Effective mass along ∇z from the ground state's density, in a tetragonal lattice with space group P4₁2₁2

In the infinite continuum, H = −∇² + (∇²√ρ)/√ρ has ground state √ρ, where

ρ = 1 + 0.3 C₁ + 0.4 C₂
C₁ = sin x cos z + sin x sin z + sin y cos z − sin y sin z
C₂ = sin(x + y) cos z − sin(x − y) sin z

The coordinates are the phases of the reciprocal basis vectors, in which ∇² = ∂x² + ∂y² + 1.5∂z². For small k along ∇z the lowest band is φ|k|². Bound φ = m/m*, which is also a mean-field condensate's superfluid fraction at this density.

Bounds are rounded outwards (lower ones down, upper ones up). Percentages come from the printed numbers.

For periodic u, the state √ρ exp(iκ(z + u)) has energy κ²J, where J = ⟨ρ|∇(z + u)|²⟩ is a mean over the cell. The best u is exact to order κ², so φ = min J/1.5. Subdividing the cell proves 0.13 ≤ ρ ≤ 1.87, so φ ≥ 0.13. By Cauchy–Schwarz, any conserved current also gives a lower bound. A uniform one gives φ ≥ 1/⟨1/ρ⟩ ≥ 0.77, and straight streamlines (Leggett) the mean of each line's harmonic mean, φ ≥ 0.79. At fixed z, ρ averages to 1, so no u(z) improves on φ ≤ 1.

Any u has a residual r = ∇·ρ∇(z + u), and correcting it would lower J by exactly ⟨r (−∇·ρ∇)⁻¹ r⟩. Replacing ρ there by its extremes puts the minimum between J − R/0.13 and J − R/1.87, where R = ⟨r (−∇²)⁻¹ r⟩. These ten waves are needed, with −∇²f = tf:

wave | t | mean square
f₁ = sin x cos z − sin x sin z − sin y cos z − sin y sin z | 2.5 | 1
f₂ = sin(x + y) sin z + sin(x − y) cos z | 3.5 | 1/2
f₃ = cos x − cos y | 1 | 1
f₄ = cos 2x cos y − cos x cos 2y | 5 | 1/2
f₅ = cos x sin 2z + cos y sin 2z | 7 | 1/2
f₆ = sin x sin y sin 2z | 8 | 1/8
f₇ = cos 2x cos 2z − cos 2y cos 2z | 10 | 1/2
f₈ = sin 2x sin y cos 2z − sin x sin 2y cos 2z | 11 | 1/4
f₉ = cos 2x cos y sin 2z + cos x cos 2y sin 2z | 11 | 1/4
f₁₀ = sin 2x sin 2y sin 2z | 14 | 1/8

∇z·∇C₁ = 1.5 f₁ and ∇z·∇C₂ = −1.5 f₂. So u = 0 has r = 0.45 f₁ − 0.6 f₂ and R = 0.45²×1/2.5 + 0.6²×(1/2)/3.5 ≈ 0.13243, giving 0.320 ≤ φ ≤ 0.953, which gains nothing from below. Next vary u in f₁ and f₂.

−∇·(C₁∇f₁) = −8 f₆ − (5/2) f₇
−∇·(C₂∇f₁) = −f₄ − (3/2) f₅ + (5/2) f₈ + (5/2) f₉
−∇·(C₁∇f₂) = −(1/2) f₃ − (3/2) f₄ + 2 f₅ − 3 f₈ − 3 f₉
−∇·(C₂∇f₂) = −(5/2) f₇ + (7/2) f₁₀

With coefficients c₁ and c₂, J = 1.5 − 0.9 c₁ + 0.6 c₂ + 2.5 c₁² + 1.75 c₂². Near its minimum, u = 0.18 f₁ − 0.17 f₂ has J ≈ 1.3676 and
r = −0.005 f₂ − 0.0255 f₃ − 0.0045 f₄ + 0.21 f₅ + 0.432 f₆ − 0.035 f₇ − 0.333 f₈ − 0.333 f₉ + 0.238 f₁₀.
Then R ≈ 0.0123 (its largest parts being 26% from f₅, 24% from f₆ and 20% from f₉), so 0.848 ≤ φ ≤ 0.908. The best u has the symmetry of ∇z·∇ρ, and all such waves up to a cutoff give:

symmetrized waves in u | J/1.5 ≤ | φ ≥ | φ ≤ | width/(1 − φ) | time
3 with t ≤ 3.5 | 0.912 | 0.850 | 0.908 | 58% | 0.8 ms
7 with t ≤ 6.5 | 0.912 | 0.850 | 0.908 | 58% | 0.7 ms
16 with t ≤ 11 | 0.903 | 0.890 | 0.903 | 13% | 0.7 ms
36 with t ≤ 19 | 0.9016 | 0.8969 | 0.9013 | 4.4% | 1 ms
80 with t ≤ 33 | 0.90082 | 0.89978 | 0.90075 | 0.98% | 1 ms
176 with t ≤ 55.5 | 0.90063 | 0.90048 | 0.90062 | 0.14% | 2 ms
388 with t ≤ 94.5 | 0.900599 | 0.900584 | 0.900598 | 0.014% | 8 ms
556 with t ≤ 119.5 | 0.9005965 | 0.9005920 | 0.9005962 | 0.0042% | 16 ms

So 1.1103755 ≤ m*/m ≤ 1.1103808. Second order in ρ − 1 gives 1 − 0.13243/1.5, which is provably too high, by about 11% of 1 − φ. Along ∇x, φ lies in [0.9548, 0.9549], so that direction is lighter.

Changing the modulation gives:

ρ | second order | certified φ
1 + 0.15 C₁ + 0.2 C₂ | 0.9779 | [0.9773, 0.9774]
1 + 0.4 C₂ | 0.9657 | [0.9642, 0.9643]
1 + 0.3 C₁ | 0.9460 | [0.9431, 0.9432]